Can H₇⁶⁺ as a piece of the diamond lattice hold together at any size?

Nuclei 1–7, each of charge 1, are fixed at (0,2,1), (1,1,2), (1,3,0), (2,0,1), (2,2,3), (3,1,0) and (3,3,2), in units of a/√3. An electron in ℝ³, at distances r₁, …, r₇ from them, has H = −½Δ − 1/r₁ − … − 1/r₇ in atomic units. Does its ground energy E(a), plus the nuclear repulsion, ever fall below hydrogen's −0.5? If the charges are multiplied by t, below which t* does some size fall under the scaled atom's −0.5t²?

Bounds are rounded outwards (lower ones down, upper ones up), with coefficients of −1/a² rounded up and sizes after "up to" rounded down. The gap comes from the printed bounds.

The point group C₃v makes the sites within {1,4,5} and {3,6,7} equivalent. The repulsion is u/a with u = 6/1 + 9/1.63 + 6/1.91, which with exact distances is between 14.6 and 14.7. So H₇⁶⁺ can be bound only where B = a(−0.5 − E) exceeds u.

Large a. For any vector field F, ‖∇ψ + Fψ‖² ≥ 0 shows that E is above the least value of W = potential + ½div F − ½F². Take F radial, of size Z(1 − r²/(0.5a)²), within 0.5a of each nucleus Z, and zero elsewhere. There the other charges Z′, at distances xa, attract by at most Φ/a + Gr/a², with Φ = Σ Z′/x and G = Σ Z′/(x(x − 0.5)). So W ≥ −Z²/2 − Φ/a − Gr/a² + (Z²r²/2 − 2Zr)/(0.5a)². Minimizing over r leaves −Z²/2 − Φ/a − (2 + 0.25G/Z)²/(0.5a²). Outside, W is harmonic, and it jumps up on leaving a sphere, so it is no lower. With exact distances and Φ and G rounded up, E is above the least of these:
site 1: Φ = 2/1 + 2/1.63 + 2/1.91 ≈ 4.27 and G = 2/(1×0.5) + 2/(1.63×1.13) + 2/(1.91×1.41) ≈ 5.82, giving −0.5 − 4.27/a − 23.9/a²;
site 2: Φ = 3/1 + 3/1.63 ≈ 4.84 and G = 3/(1×0.5) + 3/(1.63×1.13) ≈ 7.63, giving −0.5 − 4.84/a − 30.6/a²;
site 3: Φ = 1/1 + 3/1.63 + 2/1.91 ≈ 3.89 and G = 1/(1×0.5) + 3/(1.63×1.13) + 2/(1.91×1.41) ≈ 4.36, giving −0.5 − 3.89/a − 19.1/a².

Small a. E rises with a (Lieb–Simon) from the united atom's −24.5, so B ≤ u up to a = 14.6/24 ≥ 0.6. Birman–Schwinger floors carry that on. They keep 2 shells of Sturmians a site, and overstate the attraction by giving all later shells the next one's strength, 1/3:
E(0.6) ≥ −7.96 covers a ≤ 14.6/7.46, so up to 1.9.
E(1.9) ≥ −4.62 covers a ≤ 14.6/4.12, so up to 3.5.
From 3.5 on, the large-a formula gives B ≤ 13.6 ≤ 14.6. So no size of this H₇⁶⁺ is bound. With 1 shell the steps only get to 1.9. It takes 2 steps with 2 shells (20 ms) and 2 steps with 3 shells (30 ms).

Charges times t, at size a/t, have t² times the energy and t³ times the repulsion, so t* = sup B/u. (Below it the cluster beats one atom and bare nuclei, though it may still break up in other ways.) The floors below use 13 shells, or where starred Neumann bracketing with a sphere around each nucleus. Between rows E rises, and a²E lies above its chord, being a minimum of functions linear in a. That gives a ceiling on B throughout the stretch from the row before. The last column, from Gaussians, is uncertified.
a | E ≥ | B ≤ | B ≤, throughout | B ≈
0.5 | −8.813 | 4.16 | 4.41 | 4.16
1 | −5.350 | 4.85 | 4.85 | 4.85
1.5 | −3.887 | 5.09 | 5.09 | 5.08
2 | −3.077 | 5.16 | 5.16 | 5.15
2.5 | −2.563 | 5.16 | 5.17 | 5.15
3 | −2.210 | 5.13 | 5.16 | 5.12
4 | −1.763 | 5.06 | 5.14 | 5.02
5 | −1.504 | 5.02 | 5.07 | 4.93
6 | −1.343 | 5.06 | 5.07 | 4.89
8 | −1.169 | 5.36 | 5.36 | 4.85
10 | −1.088 | 5.88 | 5.88 | 4.85
12 | −1.051 | 6.62 | 6.62 | 4.84
15 | −0.9492* | 6.74 | 6.78 | 4.84
20 | −0.8155* | 6.31 | 6.76 | 4.84
Beyond 20, the large-a formula gives B ≤ 6.37. At a = 2 a Sturmian trial function has E ≤ −3.07, so B reaches 5.14. The ceiling 6.78 comes from 12 ≤ a ≤ 15, where B is really about 4.84, so most of the slack there is in the floors. So 5.14/14.7 ≤ t* ≤ 6.78/14.6, or t* is in [0.349, 0.465], a gap of 33% of the lower end.